CH₃⁸⁺ as a long rectangle: a two-sided bound from Temple's inequality, with the next level bounded by Sturmians

An electron moves around these fixed nuclei, with positions (x, y, z) in bohr:
  1: charge 6 at (0.006, 0.003, 0)
  2: charge 1 at (0.006, −0.317, 0)
  3: charge 1 at (−0.634, 0.003, 0)
  4: charge 1 at (−0.634, −0.317, 0)
E is the ground-state energy. In atomic units, without the constant repulsion between the nuclei, H = −∇²/2 + V, where V is the sum over the nuclei of −(charge)/(distance from the nucleus). Write Δ for ∇².
A variational calculation with many Gaussians gives E ≈ −24.010 (computed). It guides the search, but the proof does not rely on it. The task is to bound E from both sides, without a basis set. Proved bounds are rounded outwards at each step, and the window comes from the printed bounds.

Let E₁ be the next level among states that are even in z, as the lowest one is. On these states (H − E)(H − E₁) ≥ 0, as no level lies between. For a trial state with mean ⟨H⟩ < E₁ and variance σ² = ⟨H²⟩ − ⟨H⟩², that gives
  ⟨H⟩ − σ²/(E₁ − ⟨H⟩) ≤ E ≤ ⟨H⟩ (Temple's inequality).
E₁ may be replaced by a proved lower bound that is still above ⟨H⟩, but not by a variational estimate, which is too high. So first bound E₁ from below.

Let T = (k² − ∇²)/2. By the Birman–Schwinger principle, H has as many levels below −k²/2 as −kT⁻¹V has eigenvalues above k. For one nucleus of charge Z, that operator's eigenvalues are Z/n, and its eigenfunctions are the Sturmians of shell n, which are hydrogen-like orbitals that all have the exponent k. Keep the shells n ≤ N on each nucleus, and raise its other eigenvalues to Z/(N + 1). In the inner product ⟨f|T|g⟩, that gives
  −kT⁻¹V ≤ C + F,
where the number C is the sum of Z/(N + 1) over the nuclei, and F is the sum of Z(1/n − 1/(N + 1)) times the projection on each shell that is kept. F has finite rank, so its eigenvalues are those of a small matrix of the Sturmians' overlaps. These are polynomials times exponentials, such as (1 + kR) exp(−kR) for two 1s Sturmians a distance R apart. If C plus F's second largest eigenvalue on these states is at most k, then E₁ ≥ −k²/2. Here are the smallest such k, rounded up, as shells are added:
  N | size of the matrix | C | k | F's two largest eigenvalues | −k²/2, rounded down
  1 | 4 | 4.500 | 5.24 | 3.167, 0.730 | −13.8
  2 | 16 | 3.000 | 4.68 | 4.454, 1.674 | −11.0
One more step, not shown, raises the bound by less than 5% of its distance from the computed E, so it is not kept. At k = 4.68, the condition was verified in interval arithmetic, which proves E₁ ≥ −11.

Terms that are alike share a coefficient, and are written as sums:
  Σ is over all the nuclei
  Σ_A is over nucleus 1
  Σ_B is over nucleus 2
  Σ_D is over nucleus 4
  Σ_K is over the pair (1, 2), 0.32 apart
  Σ_L is over the pair (3, 4), 0.32 apart
  Σ_M is over the pair (1, 3), 0.64 apart
  Σ_N is over the pair (2, 4), 0.64 apart
  Σ_O is over the pair (1, 4), 0.72 apart
Inside a sum, a is the electron's distance from the first nucleus and b from the second. So |∇a| = 1 and Δa = 2/a, and c = ∇a·∇b is the cosine of the angle between the directions to the two nuclei. Also r² = x² + y² + z².

Now take ψ = P, with P a combination of Slater-like functions, so that Hψ = VP − ΔP/2. The variance is the mean square of Hψ/ψ − ⟨H⟩, the deviation of the local energy. The tables of regions show where that is large, but do not steer the search. Each round scans a fixed list of functions, with exponents and constants sized from the variational calculation, skipping any that are nearly combinations of those in use. Of the candidates that do not raise ⟨H⟩ too far, it keeps the one that gives the least σ². The others shown are sampled afterwards, favouring a low σ² or ⟨H⟩ but leaving out near-ties with the one kept. These rounds are only computed, and the last state is then treated rigorously.

Using the computed E, draw an exponent at random near 0.9√(−2E), and round it. Start with equal orbitals on all the nuclei, P = Σ(exp(−6.1a)).
Then ⟨H⟩ ≈ −14.4 and σ² ≈ 440. Temple's correction is about 440/3.4 ≈ 130.

Round 1. The variance comes from these regions:
  region | probability | share of σ² | mean deviation there
  within 0.1 of nucleus 1 | 2% | 4% | −25
  within 0.1 of nucleus 2 | 2% | 23% | 41
  within 0.1 of nucleus 3 | 3% | 27% | 49
  within 0.1 of nucleus 4 | 3% | 27% | 50
  in between | 62% | 15% | −2
  over 0.3 from every nucleus | 28% | 4% | −7
Some of the candidates have these Laplacians:
  f = Σ_M(exp(−3.05a − 3.05b)), Δf = Σ_M((−6.1/a − 6.1/b + 18.605(1 + c)) exp(−3.05a − 3.05b)).
  f = Σ_K(exp(−4.88a − 1.22b)), Δf = Σ_K((−9.76/a − 2.44/b + 1.4884(17 + 8c)) exp(−4.88a − 1.22b)).
  f = Σ_O(a exp(−6.1b)), Δf = Σ_O((2/a − 12.2a/b + 37.21a − 12.2c) exp(−6.1b)).
  f = Σ_A(exp(−6.1a)), Δf = Σ_A((37.21 − 12.2/a) exp(−6.1a)).
With the coefficients that minimize σ² for each of the 90 candidates, the results include:
  function | its coefficient | ⟨H⟩ | σ²
  Σ_M(exp(−3.05a − 3.05b)) | 82 | −16.36 | 136
  Σ_K(exp(−4.88a − 1.22b)) | 270 | −23.54 | 33.9
  Σ_O(a exp(−6.1b)) | −0.58 | −15.71 | 425
  Σ_A(exp(−6.1a)) | 63 | −23.92 | 2.84
Keep Σ_A(exp(−6.1a)). Rounded, P = Σ(exp(−6.1a)) + 60 Σ_A(exp(−6.1a)).
Then ⟨H⟩ ≈ −23.92 and σ² ≈ 2.8. Temple's correction is about 2.8/13 ≈ 0.22.

Round 2. The variance comes from these regions:
  region | probability | share of σ² | mean deviation there
  within 0.1 of nucleus 1 | 12% | 7% | 0.6
  within 0.1 of nucleus 2 | 1% | 17% | −7
  within 0.1 of nucleus 3 | under 0.5% | 5% | 13
  within 0.1 of nucleus 4 | under 0.5% | 7% | 22
  in between | 63% | 46% | −0.4
  over 0.3 from every nucleus | 24% | 18% | 0.9
Some of the candidates have these Laplacians:
  f = Σ_M(exp(−6.1b)/(0.5 + a)), Δf = Σ_M((−12.2/(b(0.5 + a)) + 37.21/(0.5 + a) − 2/(a(0.5 + a)²) + 12.2c/(0.5 + a)² + 2/(0.5 + a)³) exp(−6.1b)).
  f = Σ_O(b² exp(−6.1a)), Δf = Σ_O((6 − 12.2b²/a + 37.21b² − 24.4bc) exp(−6.1a)).
  f = Σ_A(a exp(−20a)), Δf = Σ_A((2/a − 80 + 400a) exp(−20a)).
  f = Σ_K(exp(−3.05a − 3.05b)), Δf = Σ_K((−6.1/a − 6.1/b + 18.605(1 + c)) exp(−3.05a − 3.05b)).
  f = Σ_L(exp(−10a − 10b)), Δf = Σ_L((−20/a − 20/b + 200 + 200c) exp(−10a − 10b)).
  f = Σ_K(exp(−1.22a − 4.88b)), Δf = Σ_K((−2.44/a − 9.76/b + 1.4884(17 + 8c)) exp(−1.22a − 4.88b)).
With the coefficients that minimize σ² for each of the 89 candidates, the results include:
  function | its coefficient | ⟨H⟩ | σ²
  Σ_M(exp(−6.1b)/(0.5 + a)) | −0.67 | −23.923 | 2.71
  Σ_O(b² exp(−6.1a)) | −11 | −23.971 | 1.94
  Σ_A(a exp(−20a)) | 6.0 | −23.920 | 2.77
  Σ_K(exp(−3.05a − 3.05b)) | 21 | −23.958 | 1.15
  Σ_L(exp(−10a − 10b)) | −8.0 | −23.925 | 2.60
  Σ_K(exp(−1.22a − 4.88b)) | 16 | −23.950 | 1.45
Keep Σ_K(exp(−3.05a − 3.05b)). Rounded, P = Σ(exp(−6.1a)) + 160 Σ_A(exp(−6.1a)) + 20 Σ_K(exp(−3.05a − 3.05b)).
Then ⟨H⟩ ≈ −23.958 and σ² ≈ 1.2. Temple's correction is about 1.2/13 ≈ 0.092.

Round 3. The variance comes from these regions:
  region | probability | share of σ² | mean deviation there
  within 0.1 of nucleus 1 | 12% | 12% | −0.9
  within 0.1 of nucleus 2 | 1% | 2% | −1.5
  within 0.1 of nucleus 4 | under 0.5% | 1% | 3
  over 0.3 from every nucleus | 24% | 45% | 1.0
  elsewhere | 63% | 40% | −0.2
Some of the candidates have these Laplacians:
  f = Σ_B(exp(−10a)), Δf = Σ_B((100 − 20/a) exp(−10a)).
  f = Σ_O(exp(−6.1a − 3.05b)), Δf = Σ_O((−12.2/a − 6.1/b + 9.3025(5 + 4c)) exp(−6.1a − 3.05b)).
  f = Σ_M((b − a) exp(−6.1b)), Δf = Σ_M((−2/a + 2/b − 12.2(b − a)/b + 12.2(c − 1) + 37.21(b − a)) exp(−6.1b)).
With the coefficients that minimize σ² for each of the 88 candidates, the results include:
  function | its coefficient | ⟨H⟩ | σ²
  Σ_O(b² exp(−6.1a)) | −25 | −24.001 | 0.381
  Σ_B(exp(−10a)) | 0.78 | −23.958 | 1.14
  Σ_M(exp(−6.1b)/(0.5 + a)) | no gain (meaning under about 1%)
  Σ_O(exp(−6.1a − 3.05b)) | 100 | −23.988 | 0.638
  Σ_M((b − a) exp(−6.1b)) | no gain
Keep Σ_O(b² exp(−6.1a)). Rounded, P = Σ(exp(−6.1a)) + 160 Σ_A(exp(−6.1a)) + 17 Σ_K(exp(−3.05a − 3.05b)) − 25 Σ_O(b² exp(−6.1a)).
Then ⟨H⟩ ≈ −24.000 and σ² ≈ 0.39. Temple's correction is about 0.39/13 ≈ 0.030.

Round 4. The variance comes from these regions:
  region | probability | share of σ² | mean deviation there
  within 0.1 of nucleus 1 | 12% | 20% | −0.4
  within 0.1 of nucleus 2 | 1% | 9% | −1.6
  within 0.1 of nucleus 3 | under 0.5% | 1% | −1.0
  within 0.1 of nucleus 4 | under 0.5% | 2% | 4
  in between | 64% | 41% | −0.06
  over 0.3 from every nucleus | 23% | 27% | 0.4
Some of the candidates have these Laplacians:
  f = Σ_K(b² exp(−6.1a)), Δf = Σ_K((6 − 12.2b²/a + 37.21b² − 24.4bc) exp(−6.1a)).
  f = Σ_N(b² exp(−6.1a)), Δf = Σ_N((6 − 12.2b²/a + 37.21b² − 24.4bc) exp(−6.1a)).
  f = x exp(−10√(0.05 + r²)), Δf = (100r²x/(0.05 + r²) + 10r²x/((0.05 + r²)√(0.05 + r²)) − 50x/√(0.05 + r²)) exp(−10√(0.05 + r²)).
  f = Σ_A(a exp(−6.1a)), Δf = Σ_A((2/a − 24.4 + 37.21a) exp(−6.1a)).
  f = Σ_D(a exp(−20a)), Δf = Σ_D((2/a − 80 + 400a) exp(−20a)).
  f = Σ_N(ab exp(−3.05a − 3.05b)), Δf = Σ_N((2a/b + 2b/a − 6.1a(2 + c) − 6.1b(2 + c) + 2c + 18.605ab(1 + c)) exp(−3.05a − 3.05b)).
  f = Σ_M(b exp(−6.1a)), Δf = Σ_M((2/b − 12.2b/a + 37.21b − 12.2c) exp(−6.1a)).
With the coefficients that minimize σ² for each of the 87 candidates, the results include:
  function | its coefficient | ⟨H⟩ | σ²
  Σ_K(b² exp(−6.1a)) | −19 | −24.0034 | 0.285
  Σ_N(b² exp(−6.1a)) | no gain
  x exp(−10√(0.05 + r²)) | 92 | −24.0037 | 0.321
  Σ_A(a exp(−6.1a)) | −17 | −24.0030 | 0.233
  Σ_D(a exp(−20a)) | no gain
  Σ_N(ab exp(−3.05a − 3.05b)) | −19 | −24.0014 | 0.350
  Σ_M(b exp(−6.1a)) | 12 | −24.0014 | 0.364
Keep Σ_A(a exp(−6.1a)). Rounded, P = Σ(exp(−6.1a)) + 200 Σ_A(exp(−6.1a)) + 30 Σ_K(exp(−3.05a − 3.05b)) − 27 Σ_O(b² exp(−6.1a)) − 20 Σ_A(a exp(−6.1a)).
Then ⟨H⟩ ≈ −24.003 and σ² ≈ 0.24. Temple's correction is about 0.24/13 ≈ 0.018.
One more round finds a smaller σ², but it is below the search's preset floor on σ², so that state is not kept, and the search stops.

For the last state kept, integration with interval arithmetic on boxes, with separate bounds at the nuclei and far away, gives −24.0045 ≤ ⟨H⟩ ≤ −24.0014 and σ² ≤ 0.240. Temple's correction is at most 0.240/13.0 ≤ 0.0185, which proves −24.0230 ≤ E ≤ −24.0014, a window of 0.022.